Order of two Bloch levels at k = (0, 1/2, 1) in a rhombohedral lattice with space group R3̄c

A particle in the infinite continuum has H = −∇² + V, with

V = 0.6 C₁ − 0.5 C₂ + 0.8 C₃
C₁ = cos(x + 4z) + cos(y − 4z) + cos(x − y − 4z)
C₂ = cos(2x − y) + cos(x − 2y) + cos(x + y)
C₃ = [sin(2x − y) − sin(x − 2y) − sin(x + y)] sin 3z

The coordinates are the phases bᵢ·r of the conventional cell's reciprocal basis, so ∇² = ∂x² + ∂x∂y + ∂y² + 0.1∂z², with energies in units of ħ²b₁²/2m. Reciprocal vectors G = (h, j, l) have integer entries with j + l − h divisible by 3, and |G|² = h² + hj + j² + 0.1l².

At Bloch vector k = (0, 1/2, 1), sector A is odd under (x, y, z) → (−x + y, y, z + π) and (−x, −y, −z). Sector B is even under (−x, −y, −z), and odd under (−x + y, y, z + π). Bound their lowest levels, E_A and E_B, and Δ = E_B − E_A.

Bounds are rounded outwards (lower ones down, upper ones up), and each term in a sum's upper bound is rounded up. Percentages, and bounds on Δ for this V, come from the printed numbers.

Term by term V ≥ −(0.6×3 + 0.5×3 + 0.8×3) = −5.7, and subdividing the cell proves V ≥ v = −3.31.

Sector A has symmetrized waves of kinetic energy 0.35, 0.75, 1.65, …, of which 14 are needed.

function | kinetic energy t | mean square
f₁ = sin(y/2 + z) | 0.35 | 1/2
f₂ = cos(x − y/2) sin 3z | 1.65 | 1/4
f₃ = sin(x − 3y/2 + z) − sin(x + y/2 − z) | 1.85 | 1
f₄ = sin(x − 3y/2 − 2z) + sin(x + y/2 + 2z) | 2.15 | 1
f₅ = sin(y/2 − 5z) | 2.75 | 1/2
f₆ = sin(3y/2 − 3z) | 3.15 | 1/2
f₇ = sin(2x − 3y/2 − z) − sin(2x − y/2 + z) | 3.35 | 1
f₈ = sin(x − 3y/2 + 4z) + sin(x + y/2 − 4z) | 3.35 | 1
f₉ = sin(2x − 3y/2 + 2z) + sin(2x − y/2 − 2z) | 3.65 | 1
f₁₀ = sin(x − 3y/2 − 5z) − sin(x + y/2 + 5z) | 4.25 | 1
f₁₁ = sin(2x − 3y/2 − 4z) + sin(2x − y/2 + 4z) | 4.85 | 1
f₁₂ = sin(x − 5y/2 − z) − sin(x + 3y/2 + z) | 4.85 | 1
f₁₃ = sin(x − 5y/2 + 2z) + sin(x + 3y/2 − 2z) | 5.15 | 1
f₁₄ = sin(x − 5y/2 − 4z) + sin(x + 3y/2 + 4z) | 6.35 | 1

C₁f₁ = −f₂ − (1/2) f₅ + (1/2) f₆ − (1/2) f₁₀
C₂f₁ = (1/2) f₃ − (1/2) f₇ − (1/2) f₁₂
C₃f₁ = −(1/4) f₄ + (1/4) f₈ + (1/4) f₉ − (1/4) f₁₁ − (1/4) f₁₃ + (1/4) f₁₄
Vf₁ = −0.6 f₂ − 0.25 f₃ − 0.2 f₄ − 0.3 f₅ + 0.3 f₆ + 0.25 f₇ + 0.2 f₈ + 0.2 f₉ − 0.3 f₁₀ − 0.2 f₁₁ + 0.25 f₁₂ − 0.2 f₁₃ + 0.2 f₁₄

So f₁ has energy θ = 0.35, and squared couplings (after normalization) w₂ = 0.6²/2 = 0.18, w₃ = 0.25²×2 = 0.125, w₄ = 0.2²×2 = 0.08, w₅ = 0.3² = 0.09, w₆ = 0.3² = 0.09, w₇ = 0.25²×2 = 0.125, w₈ = 0.2²×2 = 0.08, w₉ = 0.2²×2 = 0.08, w₁₀ = 0.3²×2 = 0.18, w₁₁ = 0.2²×2 = 0.08, w₁₂ = 0.25²×2 = 0.125, w₁₃ = 0.2²×2 = 0.08 and w₁₄ = 0.2²×2 = 0.08. Orthogonal to f₁, H ≥ t + v ≥ 0.75 − 3.31 = −2.56. By the Schur complement, any E below −2.56 with Σ w/(t + v − E) ≤ θ − E is a lower bound. At E = −2.57 the sum is 0.18/0.91 + 0.125/1.11 + 0.08/1.41 + 0.09/2.01 + 0.09/2.41 + 0.205/2.61 + 0.08/2.91 + 0.18/3.51 + 0.205/4.11 + 0.08/4.41 + 0.08/5.61 ≤ 0.198 + 0.113 + 0.057 + 0.045 + 0.038 + 0.079 + 0.028 + 0.052 + 0.050 + 0.019 + 0.015 = 0.694, and θ − E = 2.92, so E_A ≥ −2.57. Temple's inequality gives nothing from f₁, since −2.56, the bound on the sector's second level, doesn't exceed θ. V averages −0.25 in f₂, so f₁ + u f₂ has energy (0.35 − 0.6 u + 0.7 u²)/(1 + 0.5 u²), and u = 0.5 gives E_A ≤ 0.20.

Sector B starts at t = 0.35, 1.65, 1.85, …, of which 14 are needed.

function | t | mean square
g₁ = cos(y/2 + z) | 0.35 | 1/2
g₂ = cos(x − y/2) cos 3z | 1.65 | 1/4
g₃ = cos(x − 3y/2 + z) + cos(x + y/2 − z) | 1.85 | 1
g₄ = cos(x − 3y/2 − 2z) − cos(x + y/2 + 2z) | 2.15 | 1
g₅ = cos(y/2 − 5z) | 2.75 | 1/2
g₆ = cos(3y/2 − 3z) | 3.15 | 1/2
g₇ = cos(2x − 3y/2 − z) + cos(2x − y/2 + z) | 3.35 | 1
g₈ = cos(x − 3y/2 + 4z) − cos(x + y/2 − 4z) | 3.35 | 1
g₉ = cos(2x − 3y/2 + 2z) − cos(2x − y/2 − 2z) | 3.65 | 1
g₁₀ = cos(x − 3y/2 − 5z) + cos(x + y/2 + 5z) | 4.25 | 1
g₁₁ = cos(2x − 3y/2 − 4z) − cos(2x − y/2 + 4z) | 4.85 | 1
g₁₂ = cos(x − 5y/2 − z) + cos(x + 3y/2 + z) | 4.85 | 1
g₁₃ = cos(x − 5y/2 + 2z) − cos(x + 3y/2 − 2z) | 5.15 | 1
g₁₄ = cos(x − 5y/2 − 4z) − cos(x + 3y/2 + 4z) | 6.35 | 1

C₁g₁ = g₂ + (1/2) g₅ + (1/2) g₆ + (1/2) g₁₀
C₂g₁ = (1/2) g₃ + (1/2) g₇ + (1/2) g₁₂
C₃g₁ = −(1/4) g₄ + (1/4) g₈ − (1/4) g₉ + (1/4) g₁₁ + (1/4) g₁₃ − (1/4) g₁₄
Vg₁ = 0.6 g₂ − 0.25 g₃ − 0.2 g₄ + 0.3 g₅ + 0.3 g₆ − 0.25 g₇ + 0.2 g₈ − 0.2 g₉ + 0.3 g₁₀ + 0.2 g₁₁ − 0.25 g₁₂ + 0.2 g₁₃ − 0.2 g₁₄

Here θ = 0.35, and w₂ = 0.6²/2 = 0.18, w₃ = 0.25²×2 = 0.125, w₄ = 0.2²×2 = 0.08, w₅ = 0.3² = 0.09, w₆ = 0.3² = 0.09, w₇ = 0.25²×2 = 0.125, w₈ = 0.2²×2 = 0.08, w₉ = 0.2²×2 = 0.08, w₁₀ = 0.3²×2 = 0.18, w₁₁ = 0.2²×2 = 0.08, w₁₂ = 0.25²×2 = 0.125, w₁₃ = 0.2²×2 = 0.08 and w₁₄ = 0.2²×2 = 0.08. E must stay below 1.65 − 3.31 = −1.66. At E = −1.81 the sum is 0.18/0.15 + 0.125/0.35 + 0.08/0.65 + 0.09/1.25 + 0.09/1.65 + 0.205/1.85 + 0.08/2.15 + 0.18/2.75 + 0.205/3.35 + 0.08/3.65 + 0.08/4.85 ≤ 1.200 + 0.358 + 0.124 + 0.072 + 0.055 + 0.111 + 0.038 + 0.066 + 0.062 + 0.022 + 0.017 = 2.125, and θ − E = 2.16, so E_B ≥ −1.81. Temple fails, as −1.66 ≤ θ. V averages −0.25 in g₂, so g₁ + u g₂ has energy (0.35 + 0.6 u + 0.7 u²)/(1 + 0.5 u²), and u = −0.5 gives E_B ≤ 0.20.

So far −2.01 ≤ Δ ≤ 2.77, which leaves the order open. Now let P project on a sector's n functions of least kinetic energy, listed above or not. Ritz's upper bound ignores the rest. Schur's lower bound keeps the couplings to them, but lowers V to −3.31 among them. Aronszajn's lowers W = V + 3.31 ≥ 0 to WP(PWP)⁻¹PW, and also bounds the second level, which Temple's inequality needs.

sector | n | Ritz (upper) | Schur | Aronszajn | Temple | (upper − best lower)/splitting | time
A | 1 | 0.35 | −2.57 | −2.57 | no bound | 5.1×10⁴% | 4 ms
A | 3 | 0.19 | −1.64 | −1.52 | no bound | 3.0×10⁴% | 5 ms
A | 8 | −0.05 | −0.71 | −0.61 | no bound | 9753% | 5 ms
A | 18 | −0.237 | −0.340 | −0.326 | −0.691 | 1550% | 7 ms
A | 40 | −0.2874 | −0.2960 | −0.2955 | −0.3638 | 141% | 13 ms
A | 89 | −0.29365 | −0.29377 | −0.29377 | −0.29571 | 2.1% | 30 ms
A | 198 | −0.29374941 | −0.29375027 | −0.29375026 | −0.29377456 | 0.015% | 0.1 s
A | 312 | −0.29375017 | −0.29375018 | −0.29375019 | −0.29375052 | 0.00017% | 0.3 s
B | 1 | 0.35 | −1.81 | −1.71 | no bound | 3.6×10⁴% | 5 ms
B | 3 | 0.08 | −1.26 | −1.20 | no bound | 2.2×10⁴% | 5 ms
B | 7 | −0.06 | −0.74 | −0.62 | −18.22 | 9753% | 5 ms
B | 16 | −0.245 | −0.340 | −0.328 | −0.540 | 1445% | 6 ms
B | 38 | −0.2933 | −0.3016 | −0.3012 | −0.3440 | 138% | 11 ms
B | 84 | −0.29932 | −0.29953 | −0.29952 | −0.30162 | 3.5% | 27 ms
B | 187 | −0.29949154 | −0.29949236 | −0.29949235 | −0.29950800 | 0.014% | 0.1 s
B | 308 | −0.29949226 | −0.29949228 | −0.29949228 | −0.29949257 | 0.00035% | 0.3 s

Hence −0.00574211 ≤ Δ ≤ −0.00574208, and B is lower. Among all the levels at this k (uncertified), E_A is band 2 and E_B is band 1.

First-order perturbation theory gives Δ = 0, missing the splitting. Second order gives 0.35 − 0.18/1.3 − 0.125/1.5 − 0.08/1.8 − 0.09/2.4 − 0.09/2.8 − 0.205/3 − 0.08/3.3 − 0.18/3.9 − 0.205/4.5 − 0.08/4.8 − 0.08/6 ≈ −0.20017 for A, which is provably too high, by about 1630% of |Δ|. For B it gives 0.35 − 0.18/1.3 − 0.125/1.5 − 0.08/1.8 − 0.09/2.4 − 0.09/2.8 − 0.205/3 − 0.08/3.3 − 0.18/3.9 − 0.205/4.5 − 0.08/4.8 − 0.08/6 ≈ −0.20017, which is provably too high, by about 1730% of |Δ|.

By Hellmann–Feynman, ⟨C⟩ is a level's slope in that term's amplitude. Every term has mean 0 in f₁ and g₁. The means in the converged states are uncertified, and the last column is proved.

term | mean in state A | in state B | Δ without the term
C₁ | −1.19 | −1.19 | [−0.000001, 0.000001]
C₂ | 1.01 | 1.00 | [−0.00950, −0.00949]
C₃ | −0.10 | −0.12 | [−0.000001, 0.000001]